Zero-point isotope shift between ²⁸Si¹²C and ²⁸Si¹³C

The ³Π state of ²⁸Si¹²C, not rotating and with electron spin ignored, is modelled in cm⁻¹ on the whole line by

H = −8.02943 d²/dx² + V, V = 30240y² + 3800y³ − 1100y⁴ − 3000y⁵, y = 1 − e⁻ˣ < 1.

Here x = 2(r − 1.713) for a bond length r in Å, and the reduced mass 8.39792 u gives the kinetic coefficient K = 8.02943. V was fitted to B3LYP/def2-TZVPP energies from 1.49 to 2.08 Å (rms error 3 cm⁻¹ about its unrounded minimum) and made to keep a single well outside that range; the rounded numbers define H.

For ²⁸Si¹³C (reduced mass 8.87729 u) V is the same and K = 7.59584. With E(K) the lowest eigenvalue, bound Δ = E(8.02943) − E(7.59584), and the rms spread of r in ²⁸Si¹²C. All claims are about this model, not about experiment.

Bounds, including derived ones and any figure marked "at least", are rounded outwards (lower ones down, upper ones up). Percentages of Δ come from the printed bounds, and ⟨V⟩ is the printed upper bound less the kinetic energy.

Sturm's theorem gives V ≥ 28130(y + 0.0014)² − 0.77, a Morse curve, so at each K used below

E(K) ≥ 1.0014√(28130K) − K/4 − 0.77.

This is 473.1 for ²⁸Si¹²C and 460.2 for ²⁸Si¹³C. The state exp(−px − be⁻ˣ) has kinetic energy Kp/2. For ²⁸Si¹²C, p = 60.89 and b = 61.3 give 244.4560 and ⟨V⟩ ≈ 246.2693, so E ≤ 490.7253, with energy variance 43.94. For ²⁸Si¹³C, p = 62.59 and b = 63 give 237.7118 and ⟨V⟩ ≈ 239.6338, so E ≤ 477.3456, with energy variance 40.11. From V ≥ 28300(y + 0.004)² − 7, the next levels are at least 1410.7 and 1372.3. Temple's inequality subtracts 43.94/919.97 and 40.11/894.95, leaving the lower bounds 490.6775 and 477.3007.

Subtracting gives −5 ≤ Δ ≤ 31 with the Morse bound, which does not even fix the sign. But H is linear in K, so E(K) is concave, and the slope Δ/0.43359 lies between those of chords reaching a distance h further out on either side, to fictitious masses. Errors in E are then multiplied by 0.43359/h, while curvature costs more as h grows. With h = 4, the Morse formula gives E(12.02943) ≥ 578.7 and E(3.59584) ≥ 316.8, so

(578.7 − 490.7253)/4 ≤ Δ/0.43359 ≤ (477.3456 − 316.8)/4, or 9.5 ≤ Δ ≤ 17.5.

The table repeats this with three grades of bound on E, each also calculated at the fictitious masses. The last multiplies the trial state by a sextic in y (5 ms per mass), which gives [490.7108654, 490.7108659] and [477.3318967, 477.3318972] for the two real ones.

Δ from | Morse | Temple | Temple, 7 functions
subtraction | [−5, 31] | [13.331, 13.425] | [13.3789682, 13.3789692]
h = 4 | [9.5, 17.5] | [11.8, 16.1] | [11.8, 16.1]
h = 1 | [4, 22] | [12.7, 14.1] | [12.8, 14.1]
h = 0.3 | [−13, 39] | [13.00, 13.78] | [13.07, 13.71]
h = 0.08 | [−84, 107] | [12.90, 13.85] | [13.16, 13.61]
h = 0.02 | [−370, 385] | [12.1, 14.6] | [13.18, 13.58]

With the Morse bound, chords at h = 4 narrow the width from 269% of Δ to 60%. With Temple's, subtraction (0.70% of Δ) beats the best chords (5.8%, at h = 0.3). With 7 functions, subtraction (7.5×10⁻⁶% of Δ) beats the best chords (3.0%, at h = 0.02). The table's best ends give 13.3789682 ≤ Δ ≤ 13.3789692 cm⁻¹. The harmonic rule √30240·(√8.02943 − √7.59584) = 13.48911 is too high by at least 0.11; less the Morse term 0.43359/4 it is 13.38071, too high by at least 0.0017.

The slope dE/dK is ⟨−d²/dx²⟩. Chords to K = 8.02943 ± 0.008, with 11 functions, put it between 30.4228 and 30.4382, so Heisenberg's inequality gives Var x ≥ 1/(4·30.4382). In the other direction, the sum rule Σₙ(Eₙ − E₀)|x₀ₙ|² = 8.02943 gives Var x ≤ 8.02943/(E₁ − E₀). From V ≥ 28500(y + 0.007)² − 21, E₂ ≥ 2337, and Lehmann's method with 10 functions proves E₁ − E₀ ≥ 971.1. Dividing by the scale 2 Å⁻¹, the rms spread of r in ²⁸Si¹²C lies in [4.531, 4.547] pm. A grid solution has 4.539 pm, with 0.65% of the sum rule beyond n = 1 (both uncertified). The harmonic value 4.5132 pm is too low by at least 0.017 pm.

Gaps and ratios use the printed bounds unless stated. Intermediate decimals and uncertified values are each rounded from full precision.